Three Coulomb attractions of strengths 6, 1 and 2 between masses 1, 1 and 4

In the 3D continuum (ħ = 1), three particles with masses 1, 1 and 4 have
H = p₁²/2 + p₂²/2 + p₃²/8 − 6/r₁₂ − 1/r₁₃ − 2/r₂₃.
E is the bottom of the spectrum at zero total momentum, with no exchange symmetry imposed.

Final and intermediate bounds are rounded outwards (lower ones down, upper ones up), with their coefficients rounded in the safe direction and the minima after the result to the nearest. Gaps come from the printed bounds.

1. Pairs. If the momentum k is conjugate to a separation r, then ak² − g/r is a hydrogen atom, so at least −g²/(4a). A sum of such terms is at least the sum of their minima. If each particle splits its kinetic energy equally among its pairs, they get a = 1/2, 5/16, 5/16, and E ≥ −(36/(1/2) + 1/(5/16) + 4/(5/16))/4 = −22.

2. Pairs at zero total momentum. Each of these momenta is conjugate to its pair's separation, and is squared using p₁ + p₂ + p₃ = 0:
k₁₂ = 0.55p₁ − 0.45p₂, k₁₂² = 0.55p₁² + 0.45p₂² − 0.2475p₃²
k₁₃ = p₁/3 − 2p₃/3, k₁₃² = p₁²/3 − 2p₂²/9 + 2p₃²/3
k₂₃ = p₂/3 − 2p₃/3, k₂₃² = −2p₁²/9 + p₂²/3 + 2p₃²/3
The kinetic energy is at least 0.94k₁₂² + 0.183k₁₃² + 0.353k₂₃², term by term:
p₁²: 0.55·0.94 + (1/3)·0.183 − (2/9)·0.353 ≤ 1/2
p₂²: 0.45·0.94 − (2/9)·0.183 + (1/3)·0.353 = 1/2
p₃²: −0.2475·0.94 + (2/3)·0.183 + (2/3)·0.353 ≤ 1/8
So E ≥ −(36/0.94 + 1/0.183 + 4/0.353)/4 ≥ −13.78.

3. Local energy. The positive ψ = exp(−3r₁₂ − 0.8r₁₃ − 1.6r₂₃) cancels every 1/r, and by Barta's inequality E is at least the least value of
Hψ/ψ = −9 − 0.4 − 1.6 − 2.4·cos θ₁ − 4.8·cos θ₂ − 0.32·cos θ₃,
where θᵢ is the triangle's angle at i. With unit vectors eᵢ along the opposite sides, taken round the triangle, Σ wᵢ cos θᵢ = w₁w₂w₃(Σ 1/wᵢ² − |Σ eᵢ/wᵢ|²)/2. Here that vector's length is at least 25/8 − 5/24 − 5/12 ≥ 0, so the cosine terms are largest on a line with particle 3 in the middle, where they give 4.8 + 2.4 − 0.32 = 6.88. So E ≥ −17.88.

4. A trial state. Any state's mean energy bounds E from above. Put r₁₂ = x + y, r₁₃ = x + z, r₂₃ = y + z, with volume r₁₂r₁₃r₂₃ dx dy dz. For the weight exp(−αx − βy − γz), let Π = αβγ. In units of 1/Π³, the overlap (the integral of 1) is 2(α + β + γ)(αβ + αγ + βγ) − 4Π, and the integral of 1/r₁₂ is 2α²β² + (α + β + γ)Π. By parts, ψ = e^(−F) has ⟨p²⟩ = ⟨∇²F⟩/2. Take ψ = exp(−3r₁₂ − 3r₁₃/2 − 2r₂₃).
ψ² has (α, β, γ) = (9, 10, 7), Π = 630 and overlap 2·26·223 − 4·630 = 9076. 1/r₁₂ gives 2·90² + 16380 = 32580, 1/r₁₃ gives 2·63² + 16380 = 24318 and 1/r₂₃ gives 2·70² + 16380 = 26180.
Then p₁² gives 3·32580 + (3/2)·24318 = 134217, p₂² gives 3·32580 + 2·26180 = 150100 and p₃² gives (3/2)·24318 + 2·26180 = 88837. The kinetic energy is (1/2)·134217 + (1/2)·150100 + (1/8)·88837 = 1226105/8 and the net attraction is 6·32580 + 24318 + 2·26180 = 272158.
Multiplying the exponents by λ gives ⟨H⟩ ≤ 16.887λ² − 29.986λ. At λ ≈ 0.8878, E ≤ −29.986²/(4·16.887) ≤ −13.31.

Result: −13.78 ≤ E ≤ −13.31. Relative to the trial state's total binding, 13.31, the gaps are 65.3% (equal shares), 3.5% (tuned shares) and 34.3% (local energy). A large basis gives −13.39 (uncertified), 0.39 above the lower bound and 0.08 below the upper.

Since ⟨k²⟩ ≥ ⟨1/r⟩², step 2 also shows that the true ground state has Σ a(⟨1/r⟩ − g/(2a))² ≤ 13.78 − 13.31 = 0.47. Hence
⟨1/r₁₂⟩ lies within √(0.47/0.94) of 6/(2·0.94), so between 2.48 and 3.90; the trial state has 3.19.
⟨1/r₁₃⟩ lies within √(0.47/0.183) of 1/(2·0.183), so between 1.12 and 4.34; the trial state has 2.38.
⟨1/r₂₃⟩ lies within √(0.47/0.353) of 2/(2·0.353), so between 1.67 and 3.99; the trial state has 2.56.

Second case. Three particles with masses 1, 1 and 4 have
H = p₁²/2 + p₂²/2 + p₃²/8 − 6/r₁₂ − 2/r₁₃ − 3/r₂₃.

1. Pairs. If each particle splits its kinetic energy equally among its pairs, they get a = 1/2, 5/16, 5/16, and E ≥ −(36/(1/2) + 4/(5/16) + 9/(5/16))/4 = −28.4.

2. Pairs at zero total momentum.
k₁₂ = 0.55p₁ − 0.45p₂, k₁₂² = 0.55p₁² + 0.45p₂² − 0.2475p₃²
k₁₃ = p₁/2 − p₃/2, k₁₃² = p₁²/2 − p₂²/4 + p₃²/2
k₂₃ = p₂/2 − p₃/2, k₂₃² = −p₁²/4 + p₂²/2 + p₃²/2
The kinetic energy is at least 0.833k₁₂² + 0.275k₁₃² + 0.387k₂₃², term by term:
p₁²: 0.55·0.833 + (1/2)·0.275 − (1/4)·0.387 ≤ 1/2
p₂²: 0.45·0.833 − (1/4)·0.275 + (1/2)·0.387 ≤ 1/2
p₃²: −0.2475·0.833 + (1/2)·0.275 + (1/2)·0.387 ≤ 1/8
So E ≥ −(36/0.833 + 4/0.275 + 9/0.387)/4 ≥ −20.26.

3. Local energy. The positive ψ = exp(−3r₁₂ − 1.6r₁₃ − 2.4r₂₃) cancels every 1/r, and by Barta's inequality E is at least the least value of
Hψ/ψ = −9 − 1.6 − 3.6 − 4.8·cos θ₁ − 7.2·cos θ₂ − 0.96·cos θ₃,
where θᵢ is the triangle's angle at i. With unit vectors eᵢ along the opposite sides, taken round the triangle, Σ wᵢ cos θᵢ = w₁w₂w₃(Σ 1/wᵢ² − |Σ eᵢ/wᵢ|²)/2. Here that vector's length is at least 25/24 − 5/36 − 5/24 ≥ 0, so the cosine terms are largest on a line with particle 3 in the middle, where they give 7.2 + 4.8 − 0.96 = 11.04. So E ≥ −25.24.

4. A trial state. Take ψ = exp(−5r₁₂/2 − 2r₁₃ − 5r₂₃/2).
ψ² has (α, β, γ) = (9, 10, 9), Π = 810 and overlap 2·28·261 − 4·810 = 11376. 1/r₁₂ gives 2·90² + 22680 = 38880, 1/r₁₃ gives 2·81² + 22680 = 35802 and 1/r₂₃ gives 2·90² + 22680 = 38880.
Then p₁² gives (5/2)·38880 + 2·35802 = 168804, p₂² gives (5/2)·38880 + (5/2)·38880 = 194400 and p₃² gives 2·35802 + (5/2)·38880 = 168804. The kinetic energy is (1/2)·168804 + (1/2)·194400 + (1/8)·168804 = 405405/2 and the net attraction is 6·38880 + 2·35802 + 3·38880 = 421524.
Multiplying the exponents by λ gives ⟨H⟩ ≤ 17.819λ² − 37.053λ. At λ ≈ 1.040, E ≤ −37.053²/(4·17.819) ≤ −19.26.

Result: −20.26 ≤ E ≤ −19.26. Relative to the trial state's total binding, 19.26, the gaps are 47.5% (equal shares), 5.2% (tuned shares) and 31.0% (local energy). A large basis gives −19.37 (uncertified).

In the trial state at λ = 1.040, ⟨p₁²⟩ ≈ 16.049, ⟨p₂²⟩ ≈ 18.483 and ⟨p₃²⟩ ≈ 16.049. The pair terms of step 2 then average:
12: 0.833·13.172 − 6·3.5544 ≈ −10.35, against the minimum −10.80
13: 0.275·11.428 − 2·3.2730 ≈ −3.40, against the minimum −3.64
23: 0.387·13.254 − 3·3.5544 ≈ −5.53, against the minimum −5.81

Third case. Three particles with masses 1, 1 and 4 have
H = p₁²/2 + p₂²/2 + p₃²/8 − 6/r₁₂ − 3/r₁₃ − 4/r₂₃.

1. Pairs. If each particle splits its kinetic energy equally among its pairs, they get a = 1/2, 5/16, 5/16, and E ≥ −(36/(1/2) + 9/(5/16) + 16/(5/16))/4 = −38.

2. Pairs at zero total momentum.
k₁₂ = 0.54p₁ − 0.46p₂, k₁₂² = 0.54p₁² + 0.46p₂² − 0.2484p₃²
k₁₃ = 2p₁/3 − p₃/3, k₁₃² = 2p₁²/3 − 2p₂²/9 + p₃²/3
k₂₃ = 0.56p₂ − 0.44p₃, k₂₃² = −0.2464p₁² + 0.56p₂² + 0.44p₃²
The kinetic energy is at least 0.716k₁₂² + 0.331k₁₃² + 0.436k₂₃², term by term:
p₁²: 0.54·0.716 + (2/3)·0.331 − 0.2464·0.436 ≤ 1/2
p₂²: 0.46·0.716 − (2/9)·0.331 + 0.56·0.436 ≤ 1/2
p₃²: −0.2484·0.716 + (1/3)·0.331 + 0.44·0.436 ≤ 1/8
So E ≥ −(36/0.716 + 9/0.331 + 16/0.436)/4 ≥ −28.55.

3. Local energy. The positive ψ = exp(−3r₁₂ − 2.4r₁₃ − 3.2r₂₃) cancels every 1/r, and by Barta's inequality E is at least the least value of
Hψ/ψ = −9 − 3.6 − 6.4 − 7.2·cos θ₁ − 9.6·cos θ₂ − 1.92·cos θ₃,
where θᵢ is the triangle's angle at i. With unit vectors eᵢ along the opposite sides, taken round the triangle, Σ wᵢ cos θᵢ = w₁w₂w₃(Σ 1/wᵢ² − |Σ eᵢ/wᵢ|²)/2. Here that vector's length is at least 25/48 − 5/48 − 5/36 ≥ 0, so the cosine terms are largest on a line with particle 3 in the middle, where they give 9.6 + 7.2 − 1.92 = 14.88. So E ≥ −33.88.

4. A trial state. Take ψ = exp(−2r₁₂ − 5r₁₃/2 − 3r₂₃).
ψ² has (α, β, γ) = (9, 10, 11), Π = 990 and overlap 2·30·299 − 4·990 = 13980. 1/r₁₂ gives 2·90² + 29700 = 45900, 1/r₁₃ gives 2·99² + 29700 = 49302 and 1/r₂₃ gives 2·110² + 29700 = 53900.
Then p₁² gives 2·45900 + (5/2)·49302 = 215055, p₂² gives 2·45900 + 3·53900 = 253500 and p₃² gives (5/2)·49302 + 3·53900 = 284955. The kinetic energy is (1/2)·215055 + (1/2)·253500 + (1/8)·284955 = 2159175/8 and the net attraction is 6·45900 + 3·49302 + 4·53900 = 638906.
Multiplying the exponents by λ gives ⟨H⟩ ≤ 19.306λ² − 45.701λ. At λ ≈ 1.184, E ≤ −45.701²/(4·19.306) ≤ −27.04.

Result: −28.55 ≤ E ≤ −27.04. Relative to the trial state's total binding, 27.04, the gaps are 40.5% (equal shares), 5.6% (tuned shares) and 25.3% (local energy). A large basis gives −27.16 (uncertified).

In the trial state at λ = 1.184, ⟨p₁²⟩ ≈ 21.565, ⟨p₂²⟩ ≈ 25.420 and ⟨p₃²⟩ ≈ 28.574. The pair terms of step 2 then average:
12: 0.716·16.241 − 6·3.8874 ≈ −11.70, against the minimum −12.57
13: 0.331·18.252 − 3·4.1755 ≈ −6.49, against the minimum −6.80
23: 0.436·21.494 − 4·4.5649 ≈ −8.89, against the minimum −9.17